An electron in a nanocrystal of tetrahedral symmetry with 20 facets

In nm, the crystal is cut out by x + y ≤ 6, x + y − z ≤ 7 and x + y + z ≤ 6, with their images under permutations of x, y and z and changes of two signs. Bound the lowest eigenvalue λ of the continuum −∇² with hard walls, and the confinement energy 38.1λ/m meV for an effective mass of m = 0.25 electron masses.

Bounds are rounded outwards (lower ones down, upper ones up). Gaps, percentages and energies in meV come from the printed bounds.

facet | copies | corners | area | distance from (0, 0, 0) | copies×area/distance
x + y = 6 | 12 | (5, 1, −1), (1, 5, −1), (0, 6, 0), (6, 0, 0) | 5√2 | 3√2 | 20
x + y − z = 7 | 4 | (1, 1, −5), (1, 5, −1), (5, 1, −1) | 8√3 | 7√3/3 | 96/7
x + y + z = 6 | 4 | (6, 0, 0), (0, 6, 0), (0, 0, 6) | 18√3 | 2√3 | 36

The volume is 120 + 224/3 + 144 = 1016/3, and a ball of that volume has a lower level (Faber–Krahn), so λ ≥ 0.5278. A trial state that is constant on scaled copies of the surface gives λ ≤ π²Σ(area/distance)/(3×volume) ≈ π²×69.714/(3×338.67), at most 0.6773.

The section at height z or −z has the area S = 72 − 12z − z² for 0 ≤ z ≤ 1, 83 − 26z + 2z² for 1 ≤ z ≤ 5 and 108 − 36z + 3z² for 5 ≤ z ≤ 6. By Faber–Krahn in the plane it costs at least V = (2.4048255…)²π/S, so the lowest level of −f″ + Vf is a lower bound. With each slab's least V, integrate −f″ + Vf = 0.472f downwards from f(6) = 0:

down to z | largest S | V ≥ | −f′/f
5.6 | 0.4800 | 37.8 | 6.20
5.2 | 1.920 | 9.46 | 3.19
4.8 | 4.280 | 4.24 | 2.15
4.4 | 7.320 | 2.48 | 1.62
4 | 11.00 | 1.65 | 1.28
3.6 | 15.32 | 1.18 | 1.04
3.2 | 20.28 | 0.895 | 0.857
2.8 | 25.88 | 0.702 | 0.708
2.4 | 32.12 | 0.565 | 0.581
2 | 39.00 | 0.465 | 0.469
1.6 | 46.52 | 0.390 | 0.367
1.2 | 54.68 | 0.332 | 0.271
0.8 | 61.76 | 0.294 | 0.179
0.4 | 67.04 | 0.271 | 0.091
0 | 72.00 | 0.252 | 0.0022

With no node and f still growing at the middle, λ ≥ 0.472. Among states even under x ↔ y and x ↔ −y, Liu's Crouzeix–Raviart bound (13554 faces) puts the first two levels above 0.540 and 1. Given the second, Lehmann–Goerisch turns each Ritz upper bound into a lower one, here with polynomials on 72 tetrahedra:

degree | functions | lower | upper | gap/upper | time
2 | 86 | 0.562 | 0.602 | 6.6% | 10 ms
3 | 300 | 0.5835 | 0.5850 | 0.26% | 30 ms
4 | 724 | 0.58420 | 0.58451 | 0.053% | 80 ms
6 | 2490 | 0.584372 | 0.584420 | 0.0082% | 0.5 s

With 0.584372 ≤ λ ≤ 0.584420, the energy is 89.0582 to 89.0657 meV, of which Faber–Krahn proves 90% and the slices 81%. The lowest level that is odd under x ↔ y lies in [1.1647, 1.1663], by the same method, so it is 88.43 to 88.69 meV higher.